Temple and Lehmann bounds for a charge screened by an exponential cloud in the p wave

In the continuum in three dimensions, H = −½∇² + V(r) in atomic units, with V(r) = −(1/r + 0.02)e^(−0.04r). Bound the lowest level E with ℓ = 1, using N-term polynomials in r times r² e^(−0.5r) or in r² times r² e^(−0.05r²) as reduced radial functions. Errors are relative to the binding energy.

Bounds are rounded outwards (lower ones down, upper ones up), and Temple's parameter ρ is rounded down. Errors and the gap come from the printed numbers; errors marked "under" are worst cases, rounded up.

Temple's bound, E ≥ ⟨H⟩ − σ²/(ρ − ⟨H⟩) with σ² = ⟨H²⟩ − ⟨H⟩², follows from (H − E)(H − ρ) ≥ 0. It needs a ρ above ⟨H⟩ and no higher than the rest of this sector's spectrum. Interval arithmetic shows V ≥ −1/r. That Coulomb potential, a constant plus ½[−b/r] with b = 2, adds ½[−b²/(2n + 4)²] to that constant for n nodes. It therefore has its second level at ½[−(2/6)²] ≈ −0.05556, so take ρ = −0.056. For reference, node counting gives −0.105139782 < E < −0.105139780. The tables give the N-term Ritz upper bound, that state's variance and Temple bound, and Lehmann's lower bound. Brackets give errors from the middle of the node count's interval.

For u = r² e^(−0.5r), Hu/u = 1/r − 0.125 − e^(−0.04r)/r − 0.02e^(−0.04r). ⟨1/r⟩ = 1/4 = 0.25, ⟨e^(−0.04r)/r⟩ = 390625/1827904 ≈ 0.2137010478 and ⟨e^(−0.04r)⟩ = 9765625/11881376 ≈ 0.8219271068, so ⟨H⟩ ≈ −0.1051395899. The square is 1/r² − 0.25/r + 0.015625 − 2e^(−0.04r)/r² + 0.21e^(−0.04r)/r + 0.005e^(−0.04r) + e^(−0.08r)/r² + 0.04e^(−0.08r)/r + 0.0004e^(−0.08r), so ⟨H²⟩ ≈ 0.08333333 − 0.06250000 + 0.01562500 − 0.14816606 + 0.04487722 + 0.00410964 + 0.06615269 + 0.00735030 + 0.00027223 ≈ 0.01105435 and σ² ≈ 1.4313×10⁻⁸, from unrounded values. Temple subtracts (1.4313×10⁻⁸)/0.049140 ≈ 2.913×10⁻⁷.
With u normalized and ru added, the matrices of 1, H and H² are S ≈ [[1, 5], [5, 30]], H ≈ [[−0.10514, −0.525959], [−0.525959, −2.65752]] and G ≈ [[0.0110543, 0.0553042], [0.0553042, 0.310266]]. From the unrounded entries, Ritz's equation is λ² + 0.110425084λ + 0.000555701100 ≈ 0. Lehmann's bound, the best Temple bound in the span, is the root below ρ of det(G − ρH − λ(H − ρS)), here λ² − 0.0214593240λ − 0.0133106181 ≈ 0.
N | Ritz | its σ² | its Temple bound | Lehmann
1 | −0.105139589 (0.00018%) | 1.43×10⁻⁸ | −0.10513989 (0.00010%) | −0.10513989 (0.00010%)
2 | −0.105139725 (0.000053%) | 1.37×10⁻⁸ | −0.10514001 (0.00022%) | −0.105139850 (0.000066%)
3 | −0.1051397797 (under 3×10⁻⁶%) | 6.68×10⁻¹⁰ | −0.105139794 (0.000012%) | −0.1051397851 (under 5×10⁻⁶%)
At N = 3, the Ritz state's innermost 1% of probability carries 66% of σ², and its outermost 1% carries 7%.

For u = r² e^(−0.05r²), Hu/u = 0.25 − 0.005r² − e^(−0.04r)/r − 0.02e^(−0.04r). ⟨r²⟩ = 25, ⟨e^(−0.04r)/r⟩ ≈ 0.2014372 and ⟨e^(−0.04r)⟩ ≈ 0.8282597, so ⟨H⟩ ≈ −0.0930024. The square is 0.0625 − 0.0025r² + 0.000025r⁴ − 0.5e^(−0.04r)/r − 0.01e^(−0.04r) + 0.01r e^(−0.04r) + 0.0002r²e^(−0.04r) + e^(−0.08r)/r² + 0.04e^(−0.08r)/r + 0.0004e^(−0.08r), so ⟨H²⟩ ≈ 0.06250000 − 0.06250000 + 0.02187500 − 0.10071859 − 0.00828260 + 0.03863092 + 0.00398677 + 0.05046909 + 0.00684784 + 0.00027542 ≈ 0.0130839 and σ² ≈ 0.004434. Temple subtracts 0.004434/0.03700 ≈ 0.1198.
Adding r²u gives S ≈ [[1, 25], [25, 875]], H ≈ [[−0.0930024, −2.38677], [−2.38677, −53.5371]] and G ≈ [[0.0130839, 0.291149], [0.291149, 9.14008]]. From the unrounded entries, Ritz's equation is λ² + 0.0623027λ − 0.00287037 ≈ 0. Lehmann's is λ² + 0.0593306λ − 0.0292489 ≈ 0.
N | Ritz | its σ² | its Temple bound | Lehmann
1 | −0.093 (12%) | 0.00443 | −0.213 (103%) | −0.213 (103%)
2 | −0.093 (12%) | 0.00427 | −0.209 (99%) | −0.204 (94%)
3 | −0.1014 (3.6%) | 0.00287 | −0.165 (57%) | −0.149 (42%)
4 | −0.1016 (3.4%) | 0.00289 | −0.165 (57%) | −0.149 (42%)
6 | −0.1035 (1.6%) | 0.00226 | −0.152 (45%) | −0.135 (28%)
8 | −0.10419 (0.90%) | 0.00185 | −0.143 (36%) | −0.129 (23%)
At N = 8 (1.2 s), the Ritz state's innermost 1% of probability carries 72% of σ², and its outermost 1% carries 2%.

With ρ = −0.056, the tables give at best −0.1051397851 ≤ E ≤ −0.1051397797, a gap of 5.1×10⁻⁶%.